Ground state of a quantum tree with four Dirichlet ends

The wires are AD, JO of length 1; AB, BE, FH, GJ, AO, DO of length 2; BC, DF, FG, GI, IK, JL, IO of length 3. On each, the Hamiltonian is −d²/dx². At an end marked O, ψ = 0. At the vertices A to L, ψ is continuous and its outgoing slopes add up to zero. Bound the lowest level λ₁.

Bounds are rounded outwards (lower ones down, upper ones up), and the tabulated energies are rounded up. Gaps come from the printed bounds.

The total length is 35, and cutting AB, BC, BE, FH, IK or JL would isolate a part from O, so rearrangement onto an interval with one free end gives λ₁ ≥ π²/4900 ≥ 0.00201.

The torsion function w solves −w″ = 1. Its vertex values, named after the vertices, obey Σ(own − neighbour's)/ℓ = Σℓ/2, summed over a vertex's wires, of lengths ℓ:

4A − B − 2D = 5
−3A + 8B − 2C − 3E = 21
−2B + 2C = 9
−6A + 11D − 2F = 18
−B + E = 2
−2D + 7F − 2G − 3H = 24
−2F + 7G − 2I − 3J = 24
−F + H = 2
−2G + 6I − 2K = 27
−3G + 11J − 2L = 18
−2I + 2K = 9
−2J + 2L = 9

So (A, B, C, D, E, F, G, H, I, J, K, L) = (2118, 3774, 4395, 2004, 4050, 3426, 2778, 3702, 2631, 1340, 3252, 1961)/138.

wire | ℓ | w, with x from the first end | maximum | ∫w | ∫w²
AB | 2 | 353/23 + 7x − x²/2 | 629/23 at B | 43.36 | 964
AD | 1 | 353/23 − 15x/46 − x²/2 | 353/23 at A | 15.02 | 226
BC | 3 | 629/23 + 3x − x²/2 | 1465/46 at C | 2094/23 | 2768
BE | 2 | 629/23 + 2x − x²/2 | 675/23 at E | 57.36 | 1646
DF | 3 | 334/23 + 227x/46 − x²/2 | 571/23 at F | 61.27 | 1278
FG | 3 | 571/23 − 3x/46 − x²/2 | 571/23 at F | 69.68 | 1625
FH | 2 | 571/23 + 2x − x²/2 | 617/23 at H | 52.32 | 1369
GI | 3 | 463/23 + 79x/69 − x²/2 | 20.79 at x = 79/69 | 1404/23 | 1243
GJ | 2 | 463/23 − 581x/138 − x²/2 | 463/23 at G | 30.51 | 483
IK | 3 | 877/46 + 3x − x²/2 | 542/23 at K | 3045/46 | 1466
JL | 3 | 670/69 + 3x − x²/2 | 14.21 at L | 877/23 | 490
AO | 2 | 353/23 − 307x/46 − x²/2 | 353/23 at A | 16.01 | 168
DO | 2 | 334/23 − 144x/23 − x²/2 | 334/23 at D | 15.19 | 151
IO | 3 | 877/46 − 335x/69 − x²/2 | 877/46 at I | 1419/46 | 408
JO | 1 | 670/69 − 1271x/138 − x²/2 | 9.710 at J | 4.94 | 32

For a positive function, the least value of −w″/w is a lower bound (Barta), so λ₁ ≥ 1/max w ≥ 0.03139. As a trial state, w gives λ₁ ≤ ∫w/∫w² ≈ 652.9/14317, at most 0.04561.

Grounding one more vertex (ψ = 0 there) gives a lowest level of at most λ₂. The new torsion function peaks at 291/13 for A, 829/36 for B, 24.57 for C, 133/6 for D, 24.34 for E, 1139/42 for F, 533/18 for G, 29.12 for H, 30.97 for I, 31.18 for J, 31.43 for K and 949/30 for L. With D grounded it has A = 17/3, B = 53/3, C = 133/6, E = 59/3, F = 63/4, G = 33/2, H = 71/4, I = 69/4, J = 17/2, K = 87/4, L = 13 and peaks at C, so Barta gives λ₂ ≥ 0.0451.

With more digits, the energy of w is 652.9275/14317.23 ≈ 0.0456043, and its variance is 35/14317.23 − 0.0456043² ≈ 0.00036485. Temple's inequality needs λ₂ above that energy, so 0.0451 is of no use with w. Each further step solves −v″ = w and replaces w by v. The table gives its energy and variance, and Temple's bound both with λ₂ ≥ 0.0451 and with λ₂ ≥ 0.0601, which an exact count of levels proves.

step | upper | variance | lower, with 0.0451 | with 0.0601 | smaller gap/upper | time so far
1 | 0.04561 | 0.00036485 | no bound | 0.02043 | 55% | <1 ms
2 | 0.0438132 | 2.582×10⁻⁵ | 0.02374 | 0.04222 | 3.6% | 3 ms
3 | 0.043145 | 1.197×10⁻⁵ | 0.03702 | 0.04243 | 1.7% | 5 ms
4 | 0.042803 | 6.11×10⁻⁶ | 0.04014 | 0.04244 | 0.85% | 7 ms

With the bound on λ₂ at 1.40 times the last energy, this converges slowly. On a wire of length ℓ, a solution of energy k² is fixed by its end values, which allows an exact count. The number of levels below k² is Σ⌊kℓ/π⌋ plus the number of negative Gaussian pivots of the vertex matrix with diagonal Σ cot kℓ and off-diagonals −1/sin kℓ.

Here every kℓ is below π, so only the pivots count.

k | pivots, A to L | count
0.206 | 9.36, 5.32, 0.846, 5.40, 0.147, 3.83, 4.32, 0.367, 2.98, 4.81, 0.183, 0.031 | 0
0.2061 | 9.36, 5.31, 0.846, 5.39, 0.146, 3.82, 4.32, 0.362, 2.97, 4.76, 0.172, −0.061 | 1

The count alone gives 0.042436 ≤ λ₁ ≤ 0.042478. The iteration's best lower bound is sharper, so in all 0.04244 ≤ λ₁ ≤ 0.042478.